A massless particle in a potential that changes its power in two dimensions: local-energy bounds for a nonlocal operator

In the continuum in two dimensions (ħ = c = 1), H = |p| + V(r), where |p| = √(−∇²) and V = 30r²/(1 + r). Bound the lowest level E for m = 0, |m| = 1 and |m| = 3. Gaps are relative to the kinetic energy.

Bounds are rounded outwards (lower ones down, upper ones up). Gaps come from the printed numbers.

Dividing out r^|m| turns each sector into the radial problem in D = 2 + 2|m| dimensions. The kernel of |p| is negative off the diagonal, so Barta's inequality survives: E ≥ inf L, with L = V + (|p|ψ)/ψ, for any positive ψ. Take ψ = z^h Q(z), with z = a²/(a² + r²), h = (D + 1)/2 and a polynomial Q. Since z^h is the Poisson kernel, |p| acts on it by a derivative in a, and further derivatives give |p|z^(h+j) = z^h Tⱼ(z)/a, with T₀ = 2hz − 1 and Tⱼ₊₁ = Tⱼ + [Tⱼ/2 − (1 − z)(hTⱼ + zTⱼ′)]/(h + j). For each number of terms, a is chosen anew and linear programs choose Q, which is rounded to integers, and interval arithmetic proves each infimum. The tables show L at a few radii, the Ritz upper bound from the same functions, and the gap between the two bounds.

For m = 0, D = 2, and the recursion starts with T₀ = −1 + 3z, T₁ = −1/3 − 2z + 5z², T₂ = −1/5 − 3z/5 − 3z² + 7z³ and T₃ = −1/7 − 12z/35 − 6z²/7 − 4z³ + 9z⁴.
- a = 0.4 and Q = 1 give L = V + (−5 + 15z)/2 ≥ 4.37, tightest at r ≈ 0.28. This ψ has ⟨|p|⟩ = 5/2 and ⟨V⟩ ≈ 2.8537.
- a = 0.5 and Q = 1 + 2z give L = V + (−10 − 6z + 60z²)/(3Q) ≥ 4.5, tightest at r ≈ 0.29.
- a = 0.5 and Q = 1 + 1535z − 569z² give L = V + (−11966 − 81768z + 281460z² − 119490z³)/(15Q) ≥ 4.7, tightest at r = 0.
- a = 0.6 and Q = 1 − 9z + 98z² − 41z³ give L = V + (−411 − 831z − 10635z² + 29750z³ − 12915z⁴)/(21Q) ≥ 4.817, tightest at r ≈ 0 and 0.39.
- a = 0.6 and Q = 76 − 597z + 2768z² + 229z³ − 2304z⁴ + 1059z⁵ give L ≥ 4.8566, tightest at r ≈ 0, 0.21 and 0.45.
terms | L(0.05) | L(0.15) | L(0.25) | L(0.6) | L(1.5) | lower | upper | gap | lower bound's time
1 | 4.96 | 4.66 | 4.39 | 6.56 | 25.00 | 4.37 | 5.354 | 32% | 5 ms
2 | 4.87 | 4.70 | 4.53 | 6.31 | 24.22 | 4.5 | 4.879 | 12% | 0.2 s
3 | 4.71 | 4.72 | 4.70 | 5.95 | 19.18 | 4.7 | 4.870 | 5.5% | 0.2 s
4 | 4.829 | 4.863 | 4.855 | 5.029 | 6.433 | 4.817 | 4.8596 | 1.4% | 0.3 s
6 | 4.8593 | 4.8582 | 4.8571 | 4.8697 | 10.887 | 4.8566 | 4.85937 | 0.090% | 0.4 s
With up to eight terms Ritz reaches 4.85937, which leaves a gap of 0.090% of the kinetic energy, itself about 3.08.

For |m| = 1, D = 4, and the recursion starts with T₀ = −1 + 5z, T₁ = −1/5 − 2z + 7z², T₂ = −3/35 − 3z/7 − 3z² + 9z³ and T₃ = −1/21 − 4z/21 − 2z²/3 − 4z³ + 11z⁴.
- a = 0.5 and Q = 1 give L = V + (−2 + 10z) ≥ 7.42, tightest at r ≈ 0.32. This ψ has ⟨|p|⟩ = 4 and ⟨V⟩ ≈ 4.5261.
- a = 0.6 and Q = 1 + 3322z give L = V + (−3327 − 33195z + 116270z²)/(3Q) ≥ 7.64, tightest at r ≈ 0.34.
- a = 0.8 and Q = 4 − 15z + 17z² give L = V + (−86 + 1495z − 5460z² + 5355z³)/(28Q) ≥ 7.74, tightest at r ≈ 0 and 0.59.
- a = 0.8 and Q = 3 − 7z − 26z² + 111z³ give L = V + (−163 + 665z − 1575z² − 23730z³ + 42735z⁴)/(28Q) ≥ 7.906, tightest at r ≈ 0 and 0.44.
- a = 0.6 and Q = 452 − 4411z + 16732z² − 18139z³ + 8292z⁴ − 1282z⁵ give L ≥ 7.9239, tightest at r ≈ 0.23 and 0.45.
terms | L(0.06) | L(0.2) | L(0.4) | L(0.8) | L(2) | lower | upper | gap | lower bound's time
1 | 7.96 | 7.62 | 7.53 | 11.48 | 38.59 | 7.42 | 8.527 | 22% | 8 ms
2 | 7.98 | 7.80 | 7.69 | 10.61 | 33.61 | 7.64 | 7.950 | 6.2% | 0.2 s
3 | 7.78 | 7.86 | 7.86 | 9.04 | 40.48 | 7.74 | 7.956 | 4.3% | 0.3 s
4 | 7.918 | 7.944 | 7.909 | 7.968 | 37.11 | 7.906 | 7.9281 | 0.44% | 0.3 s
6 | 7.9279 | 7.9244 | 7.9246 | 7.9286 | 38.28 | 7.9239 | 7.92798 | 0.082% | 0.4 s
With up to eight terms Ritz reaches 7.92793, which leaves a gap of 0.081% of the kinetic energy, itself about 4.99.

For |m| = 3, D = 8, and the recursion starts with T₀ = −1 + 9z, T₁ = −1/9 − 2z + 11z², T₂ = −1/33 − 3z/11 − 3z² + 13z³ and T₃ = −5/429 − 12z/143 − 6z²/13 − 4z³ + 15z⁴.
- a = 0.6 and Q = 1 give L = V + (−5 + 45z)/3 ≥ 12.12, tightest at r ≈ 0.44. This ψ has ⟨|p|⟩ = 20/3 and ⟨V⟩ ≈ 6.4002.
- a = 0.5 and Q = 3 − 2z give L = V + (−50 + 558z − 396z²)/(9Q) ≥ 12.21, tightest at r ≈ 0.49.
- a = 0.8 and Q = 4 − 25z + 44z² give L = V + (−115 + 3330z − 18315z² + 25740z³)/(36Q) ≥ 12.534, tightest at r ≈ 0.51.
- a = 0.8 and Q = 19 − 107z + 184z² − 50z³ give L = V + (−77890 + 2181555z − 10977615z² + 16679520z³ − 4826250z⁴)/(5148Q) ≥ 12.576, tightest at r ≈ 0.47 and 0.83.
- a = 0.6 and Q = 190 − 2477z + 11732z² − 19732z³ + 14618z⁴ − 4085z⁵ give L ≥ 12.5904, tightest at r ≈ 0.36 and 0.61.
terms | L(0.1) | L(0.3) | L(0.6) | L(1.2) | L(3) | lower | upper | gap | lower bound's time
1 | 13.20 | 12.41 | 12.58 | 20.97 | 66.41 | 12.12 | 13.067 | 12% | 7 ms
2 | 12.70 | 12.70 | 12.47 | 20.62 | 66.17 | 12.21 | 12.759 | 7.0% | 0.2 s
3 | 12.848 | 12.684 | 12.571 | 15.263 | 67.86 | 12.534 | 12.6033 | 0.88% | 0.3 s
4 | 12.608 | 12.611 | 12.596 | 19.321 | 67.86 | 12.576 | 12.6022 | 0.33% | 0.4 s
6 | 12.6847 | 12.6040 | 12.5905 | 13.380 | 67.53 | 12.5904 | 12.60009 | 0.12% | 0.6 s
With up to eight terms Ritz reaches 12.59991, which leaves a gap of 0.12% of the kinetic energy, itself about 7.85.

The step from m = 0 to |m| = 1 is between 3.0645 and 3.0714.